Temple's inequality by Wick ordering in two dimensions

(a) A particle in two dimensions has H = −∇² + V with V = x⁴ + x³y/10 + y⁴/4 − x²y + 4y² (ħ²/2m = 1). E₀ is its lowest energy. Enclose E₀ from the mean and variance of H in a Gaussian.
(b) As in (a), with V = x⁴ + x³y/10 + y⁴/4 − x²y + x² + 4y².
(c) As in (a), with V = x⁴ + x³y/10 + y⁴/4 − x²y + 4x² + 4y².

Bounds are rounded outwards (lower ones down, upper ones up), and energy variances are rounded up. Gaps and percentages come from the rounded numbers as printed.

(a) The ground state is unchanged by every reversal of coordinates that keeps V; let E₁ be the next such level. With V₀ = 9x²/4 + 9y²/4,
  V − V₀ = (x² + xy/20 − y²/5 − 3y/10 − 49/40)² + (21/100)(xy/21 + y² − 2y/7 + 1/7)² + (667/1680)(xy − 336x/667 + 30y/667 + 201/1334)² + (331/3335)(x + 30y/331 + 201/662)² + (1806/1655)(y − 201/602)² − 7921/4816
V₀'s first such excited state is the one that grows as x times its Gaussian, at 3/2 + 3/2 + 3 = 6, so E₁ ≥ 6 − 7921/4816 > 43/10 = ρ. If E₁ ≥ ρ, then (H − E₀)(H − ρ) ≥ 0, so a state of mean energy η < ρ and variance σ² gives Temple's bounds η − σ²/(ρ − η) ≤ E₀ ≤ η.

If a Gaussian φ² gives x the variance α, the Wick powers :x²: = x² − α, :x³: = x³ − 3αx and :x⁴: = x⁴ − 6αx² + 3α² are orthogonal, with ⟨(:xⁿ:)²⟩ = n!αⁿ. Mixed powers are their products. In them, the constant term of Hφ/φ is η and the rest gives σ².

Take φ = e^(−x² − y²), with variances (1/4, 1/4). Then
  Hφ/φ = x⁴ + x³y/10 + y⁴/4 − x²y − 4x² + 4
    = :x⁴: + (1/10):x³y: + (1/4):y⁴: − :x²y: − (5/2):x²: + (3/40):xy: + (3/8):y²: − (1/4):y: + 207/64
  σ² = (3/32) + (1/10)²(3/128) + (1/4)²(3/32) + (1/32) + (5/2)²(1/8) + (3/40)²(1/16) + (3/8)²(1/8) + (1/4)²(1/4) ≤ 0.946
with 83% of that from :x²:. So η = 207/64 and E₀ ≥ 207/64 − 0.946/(43/10 − 207/64) > 2.346.

Take φ = e^(−3x²/4 − y²), with variances (1/3, 1/4). Then
  Hφ/φ = x⁴ + x³y/10 + y⁴/4 − x²y − 9x²/4 + 7/2
    = :x⁴: + (1/10):x³y: + (1/4):y⁴: − :x²y: − (1/4):x²: + (1/10):xy: + (3/8):y²: − (1/3):y: + 601/192
  σ² = (8/27) + (1/10)²(1/18) + (1/4)²(3/32) + (1/18) + (1/4)²(2/9) + (1/10)²(1/12) + (3/8)²(1/8) + (1/3)²(1/4) ≤ 0.419
with 71% of that from :x⁴:. So η = 601/192 and E₀ ≥ 601/192 − 0.419/(43/10 − 601/192) > 2.772.

So 2.772 ≤ E₀ ≤ 3.131, a gap of 12% of the zero-point energy. Numerically (uncertified) E₀ ≈ 3.0920. On the same scale the lower bounds 2.346 and 2.772 miss it by 24% and 10%, and the upper bounds 3.235 and 3.131 by 4.6% and 1.3%.

(b) With V₀ = 9x²/4 + 9y²/4,
  V − V₀ = (x² + xy/20 − y²/4 − y/2 − 5/8)² + (3/16)(xy/15 + y² − 2y/3 − 1/6)² + (149/300)(xy + 10y/149 + 10/149)² + (347/298)(y − 100/347)² − 2747/5552
V₀'s first such excited state is the one that grows as x times its Gaussian, at 3/2 + 3/2 + 3 = 6, so E₁ ≥ 6 − 2747/5552 > 11/2 = ρ.

Take φ = e^(−x² − y²), with variances (1/4, 1/4). Then
  Hφ/φ = x⁴ + x³y/10 + y⁴/4 − x²y − 3x² + 4
    = :x⁴: + (1/10):x³y: + (1/4):y⁴: − :x²y: − (3/2):x²: + (3/40):xy: + (3/8):y²: − (1/4):y: + 223/64
  σ² = (3/32) + (1/10)²(3/128) + (1/4)²(3/32) + (1/32) + (3/2)²(1/8) + (3/40)²(1/16) + (3/8)²(1/8) + (1/4)²(1/4) ≤ 0.446
with 63% of that from :x²:. So η = 223/64 and E₀ ≥ 223/64 − 0.446/(11/2 − 223/64) > 3.263.

Take φ = e^(−7x²/8 − 9y²/8), with variances (2/7, 2/9). Then
  Hφ/φ = x⁴ + x³y/10 + y⁴/4 − x²y − 33x²/16 − 17y²/16 + 4
    = :x⁴: + (1/10):x³y: + (1/4):y⁴: − :x²y: − (39/112):x²: + (3/35):xy: − (35/48):y²: − (2/7):y: + 4573/1323
  σ² = (384/2401) + (1/10)²(32/1029) + (1/4)²(128/2187) + (16/441) + (39/112)²(8/49) + (3/35)²(4/63) + (35/48)²(8/81) + (2/7)²(2/9) ≤ 0.292
with 55% of that from :x⁴:. So η = 4573/1323 and E₀ ≥ 4573/1323 − 0.292/(11/2 − 4573/1323) > 3.313.

So 3.313 ≤ E₀ ≤ 3.457, a gap of 4.2% of the zero-point energy. Numerically (uncertified) E₀ ≈ 3.4279. On the same scale the lower bounds 3.263 and 3.313 miss it by 4.8% and 3.4%, and the upper bounds 3.485 and 3.457 by 1.7% and 0.85%.

(c) With V₀ = 4x² + 4y²,
  V − V₀ = (x² + xy/20 − y²/4 − y/4 − 1/8)² + (3/16)(xy/15 + y² − y/3 − 5/6)² + (149/300)(xy − 75x/149 + 5y/149 + 5/149)² + (37/298)(x + 5y/74 + 5/74)² + (49/296)(y − 25/49)² − 149/784
V₀'s first such excited state is the one that grows as x times its Gaussian, at 2 + 2 + 4 = 8, so E₁ ≥ 8 − 149/784 > 39/5 = ρ.

Take φ = e^(−x² − y²), with variances (1/4, 1/4). Then
  Hφ/φ = x⁴ + x³y/10 + y⁴/4 − x²y + 4
    = :x⁴: + (1/10):x³y: + (1/4):y⁴: − :x²y: + (3/2):x²: + (3/40):xy: + (3/8):y²: − (1/4):y: + 271/64
  σ² = (3/32) + (1/10)²(3/128) + (1/4)²(3/32) + (1/32) + (3/2)²(1/8) + (3/40)²(1/16) + (3/8)²(1/8) + (1/4)²(1/4) ≤ 0.446
with 63% of that from :x²:. So η = 271/64 and E₀ ≥ 271/64 − 0.446/(39/5 − 271/64) > 4.1092.

Take φ = e^(−6x²/5 − 21y²/20), with variances (5/24, 5/21). Then
  Hφ/φ = x⁴ + x³y/10 + y⁴/4 − x²y − 44x²/25 − 41y²/100 + 9/2
    = :x⁴: + (1/10):x³y: + (1/4):y⁴: − :x²y: − (51/100):x²: + (1/16):xy: − (37/700):y²: − (5/24):y: + 39593/9408
  σ² = (625/13824) + (1/10)²(625/48384) + (1/4)²(5000/64827) + (125/6048) + (51/100)²(25/288) + (1/16)²(25/504) + (37/700)²(50/441) + (5/24)²(5/21) ≤ 0.105
with 43% of that from :x⁴:. So η = 39593/9408 and E₀ ≥ 39593/9408 − 0.105/(39/5 − 39593/9408) > 4.1792.

So 4.1792 ≤ E₀ ≤ 4.2085, a gap of 0.70% of the zero-point energy. Numerically (uncertified) E₀ ≈ 4.19905. On the same scale the lower bounds 4.1092 and 4.1792 miss it by 2.1% and 0.47%, and the upper bounds 4.2344 and 4.2085 by 0.84% and 0.23%.